Three proposed lower bounds for three attracting masses, 5, 5 and 9

In the 3D continuum (ħ = 1), three particles with masses 5, 5 and 9 have
H = p₁²/10 + p₂²/10 + p₃²/18 − 3/r₁₂ − 2/r₁₃ − 3/r₂₃.
E is the bottom of the spectrum at zero total momentum, with no exchange symmetry imposed.
Test these claims.
(a) With reduced masses 5/2, 45/14 and 45/14, no pair can lie below its own ground state, so E ≥ −45/4 − 45/7 − 405/28.
(b) Replace each −g/r by its tangent in r², −3g/(2d) + gr²/(2d³), with g/d³ = 10mᵢmⱼ. All six modes then have frequency √190, so E ≥ 3√190 − 1.5·(2250^(1/3) + 1800^(1/3) + 4050^(1/3)).
(c) Give the pairs 10/19, 14/19 and 14/19 of their own relative kinetic energy, which divides their ground states by those numbers: E ≥ −(45/4)/(10/19) − (45/7)/(14/19) − (405/28)/(14/19).

Final and intermediate bounds are rounded outwards (lower ones down, upper ones up) unless marked otherwise, with their coefficients rounded in the safe direction. Gaps come from the printed bounds.

1. A trial state. Any state's mean energy bounds E from above. Put r₁₂ = x + y, r₁₃ = x + z, r₂₃ = y + z, with volume r₁₂r₁₃r₂₃ dx dy dz. For the weight exp(−αx − βy − γz), let Π = αβγ. In units of 1/Π³, the overlap (the integral of 1) is 2(α + β + γ)(αβ + αγ + βγ) − 4Π, and the integral of 1/r₁₂ is 2α²β² + (α + β + γ)Π. By parts, ψ = e^(−F) has ⟨p²⟩ = ⟨∇²F⟩/2. Take ψ = exp(−3r₁₂/2 − 3r₁₃/2 − 2r₂₃).
ψ² has (α, β, γ) = (6, 7, 7), Π = 294 and overlap 2·20·133 − 4·294 = 4144. 1/r₁₂ gives 2·42² + 5880 = 9408, 1/r₁₃ gives 2·42² + 5880 = 9408 and 1/r₂₃ gives 2·49² + 5880 = 10682.
Then p₁² gives (3/2)·9408 + (3/2)·9408 = 28224, p₂² gives (3/2)·9408 + 2·10682 = 35476 and p₃² gives (3/2)·9408 + 2·10682 = 35476. The kinetic energy is 0.1·28224 + 0.1·35476 + (1/18)·35476 = 75068/9 and the net attraction is 3·9408 + 2·9408 + 3·10682 = 79086.
Multiplying the exponents by λ gives ⟨H⟩ ≤ 2.0128λ² − 19.084λ. At λ ≈ 4.741, E ≤ −19.084²/(4·2.0128) ≤ −45.23.

2. A bound that holds. Each of these momenta is conjugate to its pair's separation, and is squared using p₁ + p₂ + p₃ = 0:
k₁₂ = 0.6p₁ − 0.4p₂, k₁₂² = 0.6p₁² + 0.4p₂² − 0.24p₃²
k₁₃ = 0.6p₁ − 0.4p₃, k₁₃² = 0.6p₁² − 0.24p₂² + 0.4p₃²
k₂₃ = 0.56p₂ − 0.44p₃, k₂₃² = −0.2464p₁² + 0.56p₂² + 0.44p₃²
The kinetic energy is at least 0.131k₁₂² + 0.0843k₁₃² + 0.121k₂₃², term by term:
p₁²: 0.6·0.131 + 0.6·0.0843 − 0.2464·0.121 ≤ 0.1
p₂²: 0.4·0.131 − 0.24·0.0843 + 0.56·0.121 ≤ 0.1
p₃²: −0.24·0.131 + 0.4·0.0843 + 0.44·0.121 ≤ 1/18
As ak² − g/r ≥ −g²/(4a), E ≥ −(9/0.131 + 4/0.0843 + 9/0.121)/4 ≥ −47.64.

3. The claims.
(a) comes to −32.15 (rounded down), and is false: the trial state lies at least 13.08 below it. At zero total momentum the pairs' kinetic energies add up to the total only with the weights (mᵢ + mⱼ)/19, which are 10/19, 14/19 and 14/19.
(b) comes to −20.46 (rounded down), and is false: the trial state lies at least 24.77 below it. −1/r is concave in r², so its tangents lie above it, and the number is an upper bound.
(c) comes to −49.73 (rounded down), and is sound. At zero total momentum the pairs' kinetic energies add up to the total with the weights (mᵢ + mⱼ)/19, which are 10/19, 14/19 and 14/19.

Result: −47.64 ≤ E ≤ −45.23. Relative to the trial state's total binding, 45.23, the gaps are 5.3% (shared kinetic energy) and 9.9% (claim (c)).